Two bosons in a double well, in one dimension

Two bosons (ħ = m = 1) move in the continuum on the whole line, in the potential v(x) = −3/cosh²(x + 1.25) − 3/cosh²(x − 1.25). They have the softened dipolar repulsion w(r) = 1/(r² + 0.5625)^(3/2). E is the lowest level, and E′ the second level.

Bounds, including those on v, orbital energies and Onsager's cost, are rounded outwards (lower ones down, upper ones up). Gaps come from the printed numbers.

Cutting the line at ±8 with Neumann conditions can only lower E, and v ≥ −0.001 outside. With one or two particles out there, their repulsion dropped and the rest bounded as below, the energy is at least −2.289 − 0.001 = −2.290 or −2 × 0.001 = −0.002. So a lower bound for |x| < 8 holds on the whole line, up to −2.290.

Inside the cuts, orbitals 1 to 4 have energies of at least −2.289, −2.001, −0.834, −0.230. Dropping w gives E ≥ −2 × 2.289 = −4.578.

Onsager: w is positive definite, so the two particles with countercharges 0.6 and 0.6 at −1.25 and 1.25 have energy ≥ 0, self-terms included. In place of their repulsion, v gains 0.6w(|x + 1.25|) + 0.6w(|x − 1.25|), at a cost of ½(2 + 0.6² + 0.6²)w(0) + 0.36w(2.5) ≤ 3.244. The new levels inside the cuts give E ≥ −2 × 1.399 − 3.244 = −6.042, worse than dropping w.

A preliminary trial state gives E ≤ −4.21. Bazley's inequality w ≥ P[P(w + c)⁻¹P]⁻¹P − c holds for any projection P and shift c > 0. If P keeps the orbital products with energy under the cutoff −4.21 + c, all others stay at or above −4.21, and a finite matrix gives the bound. For the orbitals (1,1) alone, ⟨w⟩ ≈ 0.742 would become 1/2.042 − 0.2 ≈ 0.290 at c = 0.2. The cutoff −4.01 keeps (1,1) and (1,2), where 1/(w + 0.2) ≈ [[2.042, 0], [0, 1.072]]. From unrounded entries and orbital energies, H becomes [[−4.2864, 0], [0, −3.5550]], which gives −4.287. The best trial state's main configurations in the first eight orbitals have these uncertified weights.
orbitals | energy | in that matrix's lowest state | in the best trial state
(1,1) | −2 × 2.289 = −4.578 | 1.0000 | 0.7176
(2,2) | −2 × 2.001 = −4.002 | left out | 0.2632
(1,3) | −2.289 − 0.834 = −3.123 | left out | 0.0168
(3,3) | −2 × 0.834 = −1.668 | left out | 0.0013
(2,4) | −2.001 − 0.230 = −2.231 | left out | 0.0005
all others | – | under 0.0005 | 0.0006

Rayleigh–Ritz with walls at ±8 gives upper bounds, and gaps are relative to w's effect, 0.362.
c | cutoff | Neumann states | lower | upper | gap | time
0.2 | −4.01 | 2 | −4.29 | −3.83 | 127% | 40 ms
1.5 | −2.71 | 5 | −4.222 | −4.208 | 3.9% | 40 ms
3 | −1.21 | 19 | −4.2174 | −4.2145 | 0.80% | 50 ms
5 | 0.79 | 54 | −4.21664 | −4.21578 | 0.24% | 50 ms
10 | 5.79 | 166 | −4.21643 | −4.21632 | 0.030% | 90 ms
30 | 25.79 | 588 | −4.2163998 | −4.2163975 | 0.00064% | 0.65 s
So −4.2163998 ≤ E ≤ −4.2163975. Removing one particle leaves one particle in [−2.28802, −2.28801], costing 1.9283775 to 1.9283898.

The same method encloses the other states.
state | bound without w (inside the cuts) | main orbitals and weight | lower | upper | minus E
second level | −4.290 | (1,2), 85% | −3.283403 | −3.283380 | [0.9329945, 0.9330198]
third level | −4.002 | (2,2), 64% | −3.128826 | −3.128798 | [1.0875715, 1.0876018]

Other repulsions give:
w | E | E′ − E
0.1/(r² + 0.5625)^(3/2) | [−4.50788, −4.50786] | [0.34151, 0.34155]
0.25/(r² + 0.5625)^(3/2) | [−4.42631, −4.42629] | [0.43507, 0.43510]
0.5/(r² + 0.5625)^(3/2) | [−4.33102, −4.33100] | [0.60942, 0.60947]
1.5/(r² + 0.5625)^(3/2) | [−4.14134, −4.14133] | [1.14547, 1.14551]